Weighted cluster bounds for the Hubbard model of poly(butadiynylene m-phenylene)

An infinite chain of C10H4 units is modelled by one π orbital on each of the sites A, B, C, D, E, F, G, L, M, O (carbon). Each cell's bonds, with the far end's cell offset in brackets, are of six types:
  α: A–B, C–D, with t = 3
  β: E–F, F–G, with t = 2.4
  γ: E–O, G–L, with t = 2.4
  δ: L–M, M–O, with t = 2.4
  ζ: B–C, with t = 2.2
  θ: D–E, G–A(1), with t = 2.2
Coordination numbers are 2 for A, B, C, D, F, L, M and O, and 3 for E and G.

  H = −Σ_bonds t T_ij + Σ_sites (U/2) q_i²,

with T_ij = Σ_σ (c†_iσ c_jσ + h.c.) and q_i = n_i − 1. Here U = 6. Energies are in eV. There is n = 1 electron per site, and e is the ground-state energy per site. How well do clusters of 2 to 7 sites, and stars, bound e from below?

Bounds are rounded outwards (lower ones down, upper ones up), and levels are rounded down unless marked “about”; a tiny safety margin can shift even round values. Unless stated otherwise, gaps and percentages come from the printed numbers.

Single bonds. Sharing each site's terms equally among its bonds writes H as a sum of two-site operators h.
  α, 2 per cell (1 = A, 2 = B): h = −3 T_12 + 1.5(q_1² + q_2²). Its lowest level, with two electrons, is 1.5 − 1.5√17 ≥ −4.6847.
  β, 2 per cell (1 = E, 2 = F): h = −2.4 T_12 + q_1² + 1.5 q_2². Its lowest level, with two electrons, is −3.7101.
  γ, 2 per cell (1 = E, 2 = O): the same h as β.
  δ, 2 per cell (1 = L, 2 = M): h = −2.4 T_12 + 1.5(q_1² + q_2²). Its lowest level, with two electrons, is 1.5 − 0.3√281 ≥ −3.5290.
  ζ, 1 per cell (1 = B, 2 = C): h = −2.2 T_12 + 1.5(q_1² + q_2²). Its lowest level, with two electrons, is 1.5 − 0.1√2161 ≥ −3.1487.
  θ, 2 per cell (1 = D, 2 = E): h = −2.2 T_12 + 1.5 q_1² + q_2². Its lowest level, with two electrons, is −3.3242.
The minima add, so e ≥ [2 × (−4.6847) + 2 × (−3.7101) + 2 × (−3.7101) + 2 × (−3.529) − 3.1487 + 2 × (−3.3242)]/10 ≥ −4.1065.

Stars. Give each site its own terms and half of each of its bonds. Its neighbours then enter through a single orbital 2, with hopping ½√(Σt²).
  A and D: Σt² = 3² + 2.2², so h = −√3.46 T_12 + 3 q_1², with lowest level 1.5 − 0.1√1609 ≥ −2.5113 at N = 2.
  B and C: Σt² = 3² + 2.2², so h = −√3.46 T_12 + 3 q_1², with lowest level 1.5 − 0.1√1609 ≥ −2.5113 at N = 2.
  E and G: Σt² = 2 × 2.4² + 2.2², so h = −√4.09 T_12 + 3 q_1², with lowest level 1.5 − 0.1√1861 ≥ −2.8140 at N = 2.
  F: Σt² = 2 × 2.4², so h = −√2.88 T_12 + 3 q_1², with lowest level 1.5 − 0.9√17 ≥ −2.2108 at N = 2.
  L and O: Σt² = 2 × 2.4², so h = −√2.88 T_12 + 3 q_1², with lowest level 1.5 − 0.9√17 ≥ −2.2108 at N = 2.
  M: Σt² = 2 × 2.4², so h = −√2.88 T_12 + 3 q_1², with lowest level 1.5 − 0.9√17 ≥ −2.2108 at N = 2.
So e ≥ [2 × (−2.5113) + 2 × (−2.5113) + 2 × (−2.8140) − 2.2108 + 2 × (−2.2108) − 2.2108]/10 ≥ −2.4517.

Upper bounds come from trial states. Uncorrelated sites, filled at random so as to minimize just the on-site terms, have energy 0. A Hartree–Fock state (local spins up to 0.06, hardly any net spin) gives e ≤ −1.8641. Matrix-product states of bond dimension 16, 40 and 100 give e ≤ −2.0905, −2.1181 and −2.1194. A gap is the distance from a lower bound to −2.1194, relative to the energy 2.1194 gained over the uncorrelated sites.

Anderson's clusters. Averaging a ground state over the lattice's symmetries keeps its energy and gives equivalent terms equal means. The equivalent sites are A ~ D, B ~ C, E ~ G and L ~ O. So if a cluster operator h has the same total coefficient, for each type of term, as one cell of H, then 10e = ⟨h⟩, which is at least the lowest level λ of h over all sectors of particle number and Sᶻ. Particle–hole symmetry makes a chemical potential unnecessary. A cluster's means refer to the lowest state of h, or to a mixture if there are several. Several clusters (I, II, …) may share h, and then their λ add. In equal sharing, each of them counts once for every symmetric copy that it has per cell. The table gives the lower bound on e when each total is shared equally, and when the shares are optimized. Sites are named by position, so B1 is site B of cell 1.
row | sites | shape | bonds | largest sector | equal weights | optimized | gap | seconds
(a) | A0 B0 C0; E0 F0 O0; C0 D0 E0; L0 M0 O0 | path; path; path; path | 1α 1ζ; 1β 1γ; 1α 1θ; 2δ | 9 | −2.7648 | −2.6602 | 26% | 0.2
(b) | A0 B0 C0; E0 M0 O0; D0 E0 F0 | path; path; path | 1α 1ζ; 1γ 1δ; 1β 1θ | 9 | −2.8800 | −2.7501 | 30% | 0.2
(c) | D0 E0 F0 O0; B0 C0 D0 E0; E0 L0 M0 O0 | star; path; path | 1β 1γ 1θ; 1α 1ζ 1θ; 1γ 2δ | 36 | −2.6835 | −2.3710 | 12% | 0.5
(d) | C0 D0 E0 F0 O0; E0 F0 L0 M0 O0; A0 B0 C0 D0 E0 | tree; path; path | 1α 1β 1γ 1θ; 1β 1γ 2δ; 2α 1ζ 1θ | 100 | −2.4671 | −2.2898 | 8.0% | 0.9
(e) | C0 D0 E0 F0 O0; E0 G0 L0 M0 O0; A0 B0 C0 D0 E0 | tree; path; path | 1α 1β 1γ 1θ; 2γ 2δ; 2α 1ζ 1θ | 100 | −2.5311 | −2.2805 | 7.6% | 1
(f) | C0 D0 E0 F0 M0 O0; B0 C0 D0 E0 F0 G0; E0 F0 G0 L0 M0 O0 | tree; path; 6-ring | 1α 1β 1γ 1δ 1θ; 1α 2β 1ζ 1θ; 2β 2γ 2δ | 400 | −2.4769 | −2.2863 | 7.9% | 3
(g) | B0 C0 D0 E0 F0 M0 O0; D0 E0 F0 G0 L0 M0 O0 | tree; 6-ring, one dangling site | 1α 1β 1γ 1δ 1ζ 1θ; 2β 2γ 2δ 1θ | 1225 | −2.4258 | −2.1885 | 3.3% | 7
With equal weights (f) loses to some smaller cluster. Optimized, (c) with 4 sites beats every equal-weight row.

Number the sites as listed, from 1. Row (a) has bonds α 12, ζ 23 in I, β 12, γ 13 in II, α 12, θ 23 in III and δ 12 23 in IV. Its optimized weights round to
  h on I = −1.98 T_12 − 2.2 T_23 − 0.36 q_1² + 4.8 q_2² + 0.82 q_3².
  h on II = −4.8 T_12 − 4.8 T_13 + 5.93 q_1² + 3 q_2² + 3.01 q_3².
  h on III = −4.02 T_12 − 4.4 T_23 + 6.36 q_2² + 0.38 q_1² + 0.07 q_3².
  h on IV = −4.8(T_12 + T_23)/2 + 2.99(q_1² + q_3²)/2 + 3 q_2².
With 0, 1, 2, … electrons the lowest levels are about 5.26, −1.02, −3.840, −3.840, −3.840, −1.02, 5.26 on I; 11.94, 0.53, −7.52, −9.172, −7.52, 0.53, 11.94 on II; 6.81, −3.18, −8.88, −9.012, −8.88, −3.18, 6.81 on III; 5.99, 0.27, −3.76, −4.577, −3.76, 0.27, 5.99 on IV. The proved minima give e ≥ [−3.8402 − 9.1721 − 9.0118 − 4.5775]/10 ≥ −2.6602.

Row (c) has bonds β 23, γ 24, θ 12 in I, α 23, ζ 12, θ 34 in II and γ 14, δ 23 34 in III. In its certificate, h is the sum over rows of the coefficient times the average of the operators.
operators | equal share | mean at equal shares (uncertified) | optimized coefficient, rounded
T_ij on γ bonds, total −4.8:
  I: T_24 | 1/2 | 0.74 | −3.94
  III: T_14 | 1/2 | 1.69 | −0.86
T_ij on δ bonds, total −4.8:
  III: T_23 | 1/2 | 1.64 | −1.99
  III: T_34 | 1/2 | 0.82 | −2.81
T_ij on θ bonds, total −4.4:
  I: T_12 | 1/2 | 0.60 | −3
  II: T_34 | 1/2 | 0.84 | −1.4
q_i² on A and D, total 6:
  I: q_1² | 1/2 | 0.07 | −0.15
  II: q_3² | 1/2 | 0.40 | 6.15
q_i² on B and C, total 6:
  II: q_1² | 1/2 | 0.12 | 1.16
  II: q_2² | 1/2 | 0.39 | 4.84
q_i² on E and G, total 6:
  I: q_2² | 1/3 | 0.41 | 7.06
  II: q_4² | 1/3 | 0.14 | −0.55
  III: q_1² | 1/3 | 0.31 | −0.51
q_i² on L and O, total 6:
  I: q_4² | 1/3 | 0.11 | 0.45
  III: q_2² | 1/3 | 0.28 | 1.61
  III: q_4² | 1/3 | 0.35 | 3.94
The terms that leave no choice add −4.8 T_23 + 3 q_3² on I; −6 T_23 − 2.2 T_12 on II; 3 q_3² on III.
The levels are about 10.36, −1.44, −8.90, −9.760, −9.761, −9.760, −8.90, −1.44, 10.36 on I; 11.60, −0.22, −8.04, −9.175, −9.173, −9.175, −8.04, −0.22, 11.60 on II; 8.04, 1.32, −3.42, −4.774, −4.776, −4.774, −3.42, 1.32, 8.04 on III. The proved minima give e ≥ [−9.7614 − 9.1754 − 4.7759]/10 ≥ −2.3713. A separate certificate, not shown, has less rounded coefficients, and its own minima over all particle numbers give −2.3710. Equal weights let ⟨T_14⟩ in III exceed ⟨T_24⟩ in I by 0.95, and the optimum brings both to about 1.17.

Reweighting (c) gains 0.3125, or 55% of its gap at equal weights. By the unrounded bounds of separate runs, reweighting only q_i² gives 65% of that gain and only T_ij gives 27%.

The gap 0.2516 of (c) splits among the terms of H by the difference of their uncertified means:
term | coefficient per site | mean in the bound | in the best trial state | part of the gap
T_ij on α bonds | −0.6 | 1.6249 | 1.6211 | 0.002
T_ij on β bonds | −0.48 | 1.2071 | 1.1731 | 0.016
T_ij on γ bonds | −0.48 | 1.1691 | 1.1530 | 0.008
T_ij on δ bonds | −0.48 | 1.2796 | 1.2270 | 0.025
T_ij on ζ bonds | −0.22 | 0.9139 | 0.6569 | 0.057
T_ij on θ bonds | −0.44 | 0.9063 | 0.6416 | 0.116
q_i² on A and D | 0.6 | 0.3255 | 0.3183 | −0.004
q_i² on B and C | 0.6 | 0.3423 | 0.3196 | −0.014
q_i² on E and G | 0.6 | 0.3622 | 0.3515 | −0.006
q_i² on F | 0.3 | 0.2411 | 0.3266 | 0.026
q_i² on L and O | 0.6 | 0.2815 | 0.3263 | 0.027
q_i² on M | 0.3 | 0.3315 | 0.3273 | −0.001

Result: −2.1885 ≤ e ≤ −2.1194 eV, a gap of 3.3%. The lower bound comes from row (g), by a separate certificate that is not shown. The best mean-field energy found, −1.8641, is too high by 0.2553 to 0.3244.